Thermal correlation of the spin-½ XY ferromagnet on the three-leg ladder at T = 5

The infinite three-leg ladder has sites A, B and C in each cell (x). The bonds are A–A(1), A–B, B–B(1), B–C, C–C(1) and their translates, where a bare letter means cell 0. Each site has Pauli matrices X, Y, Z, and H is the sum of −XᵢXⱼ − YᵢYⱼ over bonds. Bound ⟨X₁X₂⟩, where spin 1 is on A and spin 2 is on A(1), in any equilibrium state at temperature T = 5 that has all of H's symmetries.

Bounds are rounded outwards (lower ones down, upper ones up), unless marked "about". Gaps come from the printed numbers.

In equilibrium no local operator a can lower the free energy, which gives the energy–entropy balance ⟨a†[H,a]⟩/T ≥ ⟨a†a⟩ ln(⟨a†a⟩/⟨aa†⟩). The right side is convex, and so at least its tangent (1 + t)⟨a†a⟩ − c⟨aa†⟩ whenever c ≥ eᵗ.

Number the nearby sites 3 = A(−1), 4 = B, 5 = A(2), 6 = B(1). Then [H, X₁] = 2iZ₁Y₂ + 2iZ₁Y₃ + 2iZ₁Y₄ and [H, Z₁] = 2iY₁X₂ + 2iY₁X₃ − 2iX₁Y₂ − 2iX₁Y₃ + 2iY₁X₄ − 2iX₁Y₄, and so on. Symmetry, with complex conjugation, reduces the averages needed below to m₁ = ⟨X₁X₂⟩, m₂ = ⟨Z₁Z₂⟩, m₃ = ⟨X₁X₄⟩, m₄ = ⟨X₂X₃⟩ and m₅ = ⟨X₂X₄⟩. Each inequality is scaled to whole numbers.

For a lower bound:
a = X₁X₂ + Y₁Y₂ − Z₁Z₂ has ⟨a†a⟩ = 3 + 4m₁ − 2m₂, ⟨aa†⟩ = 3 + 4m₁ − 2m₂ and ⟨a†[H,a]⟩ = 16m₁ + 16m₃ + 16m₄ + 16m₅, and with t = 0, c = 1 gives m₁ + m₃ + m₄ + m₅ ≥ 0.
a = X₂ + X₁ − iY₁Z₂ − iZ₁Y₂ has ⟨a†a⟩ = 4 + 4m₂, ⟨aa†⟩ = 4 + 8m₁ − 4m₂ and ⟨a†[H,a]⟩ = −8 + 16m₁ − 8m₂ + 16m₃, and with t = 1/4, c = 9/7 gives −51 + 472m₁ − 411m₂ + 112m₃ ≥ 0.
a = Z₂ − iX₁Y₂ + iY₁X₂ − Z₁ has ⟨a†a⟩ = 4 − 8m₁ − 4m₂, ⟨aa†⟩ = 4 + 8m₁ − 4m₂ and ⟨a†[H,a]⟩ = −16 + 48m₁ + 16m₂ + 16m₃ − 16m₄ − 16m₅, and with t = 1/2, c = 5/3 gives −19 + 262m₁ + 19m₂ + 24m₃ − 24m₄ − 24m₅ ≥ 0.
Added with weights 444, 1, 19, these make −412 + 5894m₁ − 50m₂ + 1012m₃ − 12m₄ − 12m₅ ≥ 0. As no m exceeds 1 in size, m₁ ≥ −337/2947, about −0.114.

For an upper bound:
a = X₂ + X₁ + iY₁Z₂ + iZ₁Y₂ has ⟨a†a⟩ = 4 + 8m₁ − 4m₂, ⟨aa†⟩ = 4 + 4m₂ and ⟨a†[H,a]⟩ = 8 + 32m₁ − 8m₂ + 16m₃ + 16m₄ + 16m₅, and with t = 3/2, c = 9/2 gives 12 − 17m₁ + 33m₂ + 4m₃ + 4m₄ + 4m₅ ≥ 0.
a = Z₂ + iX₁Y₂ − iY₁X₂ − Z₁ has ⟨a†a⟩ = 4 + 8m₁ − 4m₂, ⟨aa†⟩ = 4 − 8m₁ − 4m₂ and ⟨a†[H,a]⟩ = 16 + 48m₁ − 16m₂ + 16m₃ + 16m₄ + 16m₅, and with t = 3/2, c = 9/2 gives 7 − 29m₁ − 7m₂ + 2m₃ + 2m₄ + 2m₅ ≥ 0.
Added with weights 1, 5, these make 47 − 162m₁ − 2m₂ + 14m₃ + 14m₄ + 14m₅ ≥ 0. As no m exceeds 1 in size, m₁ ≤ 91/162, about 0.562.

Imposing this for every a on k connected sites, at 12 equally spaced t up to ±1.375, with stationarity and positive density matrices on k + 1 sites, is a semidefinite program. Gaps are relative to a 14-site cluster's uncertified 0.19.
k | shapes of k sites | unknown averages | m₁ ≥ | m₁ ≤ | gap | time
1 | 2 | 6 | −0.505 | 1.000 | 792% | 0.2 s
2 | 3 | 14 | 0.037 | 0.391 | 186% | 0.4 s
3 | 5 | 126 | 0.101 | 0.313 | 112% | 4 s

At k = 3, the range is [−0.708, 0.708] without the balance inequalities, [0.082, 0.693] with only the negative t, [0.085, 0.314] with only the positive t, and [0.097, 0.326] with four t up to ±1.125. Leaving out stationarity changes neither end by as much as 0.001. At other temperatures, with the t spaced to suit, it is [0.044, 0.056] at T = 20, [0.075, 0.127] at T = 10, [0.087, 0.592] at T = 5/2 and [0.034, 0.693] at T = 5/4.